A three-state model of the occupation of 7σu in ICl₂⁻, bounded by hand

ICl₂⁻ is linear, in the order Cl–I–Cl along z. It has Cl–I = 2.63 Å. Take the Coulomb Hamiltonian Ĥ of 10 electrons (50 more are frozen) in 8 orbitals: 3πg⁴ 8σg² 4πu⁴ of Hartree–Fock (RHF) in def2-TZVP (whose core potential replaces a further 28 electrons, not counted in the labels), and the span of their 3 most occupied MP2 natural virtuals. A is the occupation of 7σu, the number of electrons in that orbital.

Keep only the RHF determinant Φ and the normalized parts 8σg² → 7σu² of ĤΦ and 8σg 4πu → 7σu 4πg of ĤΦ. In that order, rounding defines a finite model. With rows separated by semicolons, the energy above Φ's, in 0.01 Eh, is
H = [0, 7, 9; 7, 61, 7; 9, 7, 100],
and A = 0.1B, with
B = [0, 0, 0; 0, 20, 0; 0, 0, 10].
Enclose ⟨B⟩ in the lowest eigenvector ψ of H, whose eigenvalue is E₀. Bounds are rounded outwards.

The bounds on s² and 2sΔ, and the second proof's energy U, are rounded up before they are used. Widths and the percentage come from the printed numbers.

Without its first row and column, H has Gershgorin discs that start at 61 − 7 = 54 and 100 − 7 = 93. By interlacing, its second eigenvalue is at least β = 54. The discs of B give 0 ≤ B ≤ 20. A trial vector with mean energy U and variance σ² is within an angle of ψ whose sine s obeys s² ≤ σ²/(σ² + (β − U)²). If B has mean b and variance Δ² in it, splitting ψ along and across it gives b − 2sΔ − s²(b − 0) ≤ ⟨B⟩ ≤ b + 2sΔ + s²(20 − b).

Φ itself has U = b = 0, σ² = 7² + 9² = 130 and Δ² = 0. So s² ≤ 130/(130 + 54²) ≈ 0.0427, 2sΔ ≤ 0, and ⟨B⟩ lies in [0.00, 0.86].

First-order perturbation theory gives (1, −7/61, −9/100), and 20 times that rounds to v = (20, −2, −2). Then v·v = 408, Hv = (−32, 4, −34) and Bv = (0, −40, −20), so U = −580/408 ≈ −1.42157, σ² = 2196/408 − U² ≈ 3.3615, b = 120/408 ≈ 0.294 and Δ² = 2000/408 − b² ≈ 4.815. So s² ≤ 3.3615/(3.3615 + 55.422²) ≈ 0.00110, 2sΔ ≤ 0.146, and ⟨B⟩ lies in [0.14, 0.47].

Correcting each entry but the first by its residual over H_ii − U gives (20, −2 − 1.2/62.4, −2 + 36.8/101.4), and 5 times that rounds to v = (100, −10, −8). Then v·v = 10164, Hv = (−142, 34, 30) and Bv = (0, −200, −80), so U = −14780/10164 ≈ −1.4541519, σ² = 22220/10164 − U² ≈ 0.071589, b = 2640/10164 ≈ 0.260 and Δ² = 46400/10164 − b² ≈ 4.498. So s² ≤ 0.071589/(0.071589 + 55.454²) ≈ 2.33×10⁻⁵, 2sΔ ≤ 0.0205, and ⟨B⟩ lies in [0.239, 0.281].

Correcting each entry but the first by its residual over H_ii − U gives (100, −10 − 19.5/62.5, −8 − 18.4/101.5), and 5 times that rounds to v = (500, −52, −41). Then v·v = 254385, Hv = (−733, 41, 36) and Bv = (0, −1040, −410), so U = −370108/254385 ≈ −1.45491283, σ² = 540266/254385 − U² ≈ 0.0070410, b = 70890/254385 ≈ 0.279 and Δ² = 1249700/254385 − b² ≈ 4.835. So s² ≤ 0.0070410/(0.0070410 + 55.455²) ≈ 2.29×10⁻⁶, 2sΔ ≤ 0.00666, and ⟨B⟩ lies in [0.272, 0.286].

A second proof needs no gap. If H + λB − L is positive, its mean in ψ gives λ⟨B⟩ ≥ L − E₀ ≥ L − U, with U = −1.45491 from the last v. Each L is just under the lowest eigenvalue of H + λB, found numerically, at the best of 12 round λ of each sign. For λ = 0.05 and L = −1.44149 that matrix is [1.44149, 7, 9; 7, 63.44149, 7; 9, 7, 101.94149]. Eliminating from the last row up, exactly but shown rounded, leaves [0.646917, 6.381998; 6.381998, 62.960822], and finally 0.646917 − 6.381998²/62.960822 ≈ 8×10⁻⁶. All pivots are positive, so ⟨B⟩ ≥ (−1.44149 + 1.45491)/0.05 = 0.2684.

For λ = −0.05 and L = −1.46887 that matrix is [1.46887, 7, 9; 7, 61.46887, 7; 9, 7, 100.96887]. Eliminating from the last row up, exactly but shown rounded, leaves [0.666643, 6.376045; 6.376045, 60.983572], and finally 0.666643 − 6.376045²/60.983572 ≈ 5×10⁻⁶. All pivots are positive, so ⟨B⟩ ≤ (−1.46887 + 1.45491)/(−0.05) = 0.2792.

The overlap of the first proof's intervals is 1.2 times narrower than the second's interval. Together they put ⟨B⟩ in [0.272, 0.2792], and this model's ⟨A⟩ in [0.0272, 0.02792]. Diagonalization (uncertified) gives E₀ = −1.45500, a second eigenvalue of 60.2 against β = 54, and ⟨B⟩ = 0.274, of whose size the width is 2.6%. With all ¹Ag states of these orbitals, ⟨A⟩ would be 0.03; the bounds cover neither the truncation nor the rounding.